Casimir bounds for Cr₁₅ as a tube of 3 stacked pentagons

All 15 sites are Cr³⁺ (s = 3/2). H = Σ J Sᵢ·Sⱼ over 25 bonds (model values, cm⁻¹):
J = 20 on 1–2, 1–5, 2–3, 3–4, 4–5, 6–7, 6–10, 7–8, 8–9, 9–10, 11–12, 11–15, 12–13, 13–14, 14–15
J = 4 on 1–6, 2–7, 3–8, 4–9, 5–10, 6–11, 7–12, 8–13, 9–14, 10–15
Bound E₀, the lowest of its 1.1×10⁹ energies, by splitting H into solvable pieces.

Bounds are rounded outwards (lower ones down, upper ones up). Gaps, the slack and its shares come from the printed numbers.

If H is a sum of pieces, E₀ is at least the sum of their lowest eigenvalues. S(A) sums the spins on the sites A, so S(A)² = Σ s(s+1) + 2Σ Sᵢ·Sⱼ. Two such spins of sizes a and b, coupled to c (written a ⊗ b → c), have S(A)·S(B) = [c(c+1) − a(a+1) − b(b+1)]/2. Images are under the 20 symmetries generated by (2 5)(3 4)(7 10)(8 9)(12 15)(13 14), (1 2 3 4 5)(6 7 8 9 10)(11 12 13 14 15) and (1 11)(2 12)(3 13)(4 14)(5 15).

Minimizing each bond, E₀ ≥ −15×20×(3/2)×(3/2 + 1) − 10×4×(3/2)×(3/2 + 1) = −1275. That would need S₆·S(1,7,10,11) = −4×3.75 = −15, below its minimum −10.5.

A star is a site with some of its neighbours. A linear program shares the couplings among stars:
  4 S₁·S(2,5,6) ≥ −4×(3/2)×(9/2 + 1) = −33 [10 images]
  6 S₁·S(2,5) ≥ −6×(3/2)×(3 + 1) = −36 [10 images]
  10 S₆·S(7,10) ≥ −10×(3/2)×(3 + 1) = −60; likewise S₇·S(6,8), S₈·S(7,9), S₉·S(8,10) and S₁₀·S(6,9)
Pairs in several pieces get their full J: 2×6 + 2×4 = 20 on 1–2; 2×10 = 20 on 6–7 (and pairs equivalent by symmetry). So E₀ ≥ −10×33 − 10×36 − 5×60 = −990. Bicliques such as S(1,7)·S(2,6) gain nothing.

S(A)², S(B)² and S(A)·S(B) commute, so mixed pieces are solvable too, bonded or not:
  −(3/5) S(1,2)·S(3,4,6,10) + (13/40) S(1,2)² + (7/40) S(3,4,6,10)² is least at 0 ⊗ 0 → 0: −(3/5)×0 + (13/40)×0 + (7/40)×0 = 0 [20 images]
  −(1/10) S(1,2)·S(3,4,8) + (3/40) S(1,2)² + (1/40) S(3,4,8)² is least at 0 ⊗ 1/2 → 1/2: −(1/10)×0 + (3/40)×0 + (1/40)×(3/4) = 3/160 [20 images]
  −(7/20) S(6,7)·S(3,8,9) + (1/4) S(6,7)² + (3/40) S(3,8,9)² is least at 0 ⊗ 1/2 → 1/2: −(7/20)×0 + (1/4)×0 + (3/40)×(3/4) = 9/160 [20 images]
  (111/20) S₁·S(2,5,6) + (37/40) S(2,5,6)² is least at 3/2 ⊗ 9/2 → 3: (111/20)×(−33/4) + (37/40)×(99/4) = −3663/160 [10 images]
  −(3/4) S₆·S(1,2,5) + (3/8) S(1,2,5)² is least at 3/2 ⊗ 3/2 → 3: −(3/4)×(9/4) + (3/8)×(15/4) = −9/32 [10 images]
  (16/5) S₁·S(2,5) + (4/5) S(2,5)² is least at 3/2 ⊗ 3 → 3/2: (16/5)×(−6) + (4/5)×12 = −48/5 [10 images]
  (87/10) S₆·S(7,10) + (21/10) S(7,10)² is least at 3/2 ⊗ 3 → 3/2: (87/10)×(−6) + (21/10)×12 = −27 [5 images]
Pairs in several pieces get their full J: 2×111/20 + 2×16/5 + 2×3/4 + 2×13/20 + 2×7/20 + 2×3/20 + 2×1/20 − 2×1/10 − 2×3/5 = 20 on 1–2; 37/20 + 8/5 + 3/4 − 6×1/10 − 6×3/5 = 0 on 1–3; 111/20 + 2×3/20 + 2×1/20 − 2×3/5 − 3/4 = 4 on 1–6; 37/20 + 7/20 + 3/20 + 1/20 − 1/10 − 7/20 − 2×3/5 − 3/4 = 0 on 1–7; 3×7/20 − 1/10 − 7/20 − 3/5 = 0 on 1–8; 2×87/10 + 4×1/2 + 4×7/20 + 4×3/20 − 4×7/20 = 20 on 6–7; 21/5 − 12×7/20 = 0 on 6–8 (and pairs equivalent by symmetry). Subtract the squares' s(s+1) terms, 122×(15/4) = 915/2. So E₀ ≥ 20×3/160 + 20×9/160 − 10×3663/160 − 10×9/32 − 10×48/5 − 5×27 − 915/2 = −3675/4.

Any state's mean energy bounds E₀ from above. A collinear state with 2, 4, 6, 8, 10, 12, 14 down frustrates 1–5, 6–10, 11–15 and gives −12×45 − 10×9 + 3×45 = −495. In a coupled state Sᵢ acts as gᵢS(A) (projection theorem), with g = 1 at first. Joining A to B adds the energy K times the product S(A)·S(B), where K = Σ J gᵢgⱼ over the bonds between them:
  Align S(2,4) to 3: g = 1/2.
  Align S(7,9) to 3: g = 1/2.
  Align S(12,14) to 3: g = 1/2.
  S₁ with S₅, 3/2 ⊗ 3/2 → 1: product (2 − 3.75 − 3.75)/2 = −2.75, K = 20, energy −55; g scales by 1/2 and 1/2.
  S(2,4) with S₃, 3 ⊗ 3/2 → 3/2: product (3.75 − 12 − 3.75)/2 = −6, K = 2×20×(1/2) = 20, energy −120; g scales by (12 − 6)/3.75 = 8/5 and −3/5.
  S(12,14) with S₁₃, 3 ⊗ 3/2 → 3/2: product (3.75 − 12 − 3.75)/2 = −6, K = 2×20×(1/2) = 20, energy −120; g scales by (12 − 6)/3.75 = 8/5 and −3/5.
  S₆ with S₁₀, 3/2 ⊗ 3/2 → 1: product (2 − 3.75 − 3.75)/2 = −2.75, K = 20, energy −55; g scales by 1/2 and 1/2.
  S(1,5) with S(2,3,4), 1 ⊗ 3/2 → 1/2: product (0.75 − 2 − 3.75)/2 = −2.5, K = 2×20×(1/2)×(4/5) = 16, energy −40; g scales by (2 − 2.5)/0.75 = −2/3 and 5/3.
  S₁₁ with S₁₅, 3/2 ⊗ 3/2 → 1: product (2 − 3.75 − 3.75)/2 = −2.75, K = 20, energy −55; g scales by 1/2 and 1/2.
  S(11,15) with S(12,13,14), 1 ⊗ 3/2 → 1/2: product (0.75 − 2 − 3.75)/2 = −2.5, K = 2×20×(1/2)×(4/5) = 16, energy −40; g scales by (2 − 2.5)/0.75 = −2/3 and 5/3.
  S(1…5) with S(6,10), 1/2 ⊗ 1 → 3/2: product (3.75 − 0.75 − 2)/2 = 0.5, K = 2×4×(−1/3)×(1/2) = −4/3, energy −2/3; g scales by (0.75 + 0.5)/3.75 = 1/3 and 2/3.
  S(1…6,10) with S₈, 3/2 ⊗ 3/2 → 3: product (12 − 3.75 − 3.75)/2 = 2.25, K = 4×(−1/3) = −4/3, energy −3; g scales by 1/2 and 1/2.
  S(1…6,8,10) with S(11…15), 3 ⊗ 1/2 → 7/2: product (15.75 − 12 − 0.75)/2 = 1.5, K = 2×4×(−1/3)×(1/6) + 4×(−1)×(1/2) = −22/9, energy −11/3; g scales by (12 + 1.5)/15.75 = 6/7 and 1/7.
  S(1…6,8,10…15) with S(7,9), 7/2 ⊗ 3 → 1/2: product (0.75 − 15.75 − 12)/2 = −13.5, K = 4×4×(4/21)×(1/2) + 2×20×(1/7)×(1/2) + 2×20×(3/7)×(1/2) = 272/21, energy −1224/7.
So E₀ ≤ −3×55 − 2×120 − 2×40 − 2/3 − 3 − 11/3 − 1224/7 = −14011/21, with S = 1/2.

method | certified E₀ | relative gap to −799.34
25 bonds | ≥ −1275.00 | 60%
+ 95 stars | ≥ −990.00 | 24%
+ 10 bicliques | ≥ −990.00 | 24%
95 pieces as above | ≥ −918.75 | 15%
best mixed pieces found on pairs, ≤ 6 connected sites, stars or bicliques (<0.1 s) | ≥ −916.48 | 15%
SDP, ⟨O†O⟩ ≥ 0 for O linear in the spins (10 moments, <0.1 s) | ≥ −1060.15 | 33%
SDP, O quadratic (339 moments, 0.7 s) | ≥ −823.93 | 3.1%
collinear | ≤ −495.00 | 38%
coupled | ≤ −667.19 | 17%
matrix-product state (80 multiplets kept, S = 1/2, 4 s) | ≤ −799.34 | 0

Uncertified ⟨Sᵢ·Sⱼ⟩, averaged over images, in the matrix-product state (coupled state in brackets): −2.44 (−2.15) on 1–2, −1.80 (−0.70) on 1–6, −2.39 (−2.09) on 6–7. The last split's slack, −799.34 + 918.75 = 119.41, divides among its pieces by how far their means in that state (from unrounded correlations) exceed their minima:
piece | mean | minimum | share with images
−0.6 S(1,2)·S(3,4,6,10) + 0.325 S(1,2)² + 0.175 S(3,4,6,10)² | 1.7 | 0 | 28%
5.55 S₁·S(2,5,6) + 0.925 S(2,5,6)² | −20.4 | −3663/160 | 21%
8.7 S₆·S(7,10) + 2.1 S(7,10)² | −23.0 | −27 | 17%
−0.35 S(6,7)·S(3,8,9) + 0.25 S(6,7)² + 0.075 S(3,8,9)² | 0.92 | 9/160 | 14%
3.2 S₁·S(2,5) + 0.8 S(2,5)² | −8.5 | −9.6 | 9%
−0.75 S₆·S(1,2,5) + 0.375 S(1,2,5)² | 0.40 | −9/32 | 6%
−0.1 S(1,2)·S(3,4,8) + 0.075 S(1,2)² + 0.025 S(3,4,8)² | 0.29 | 3/160 | 5%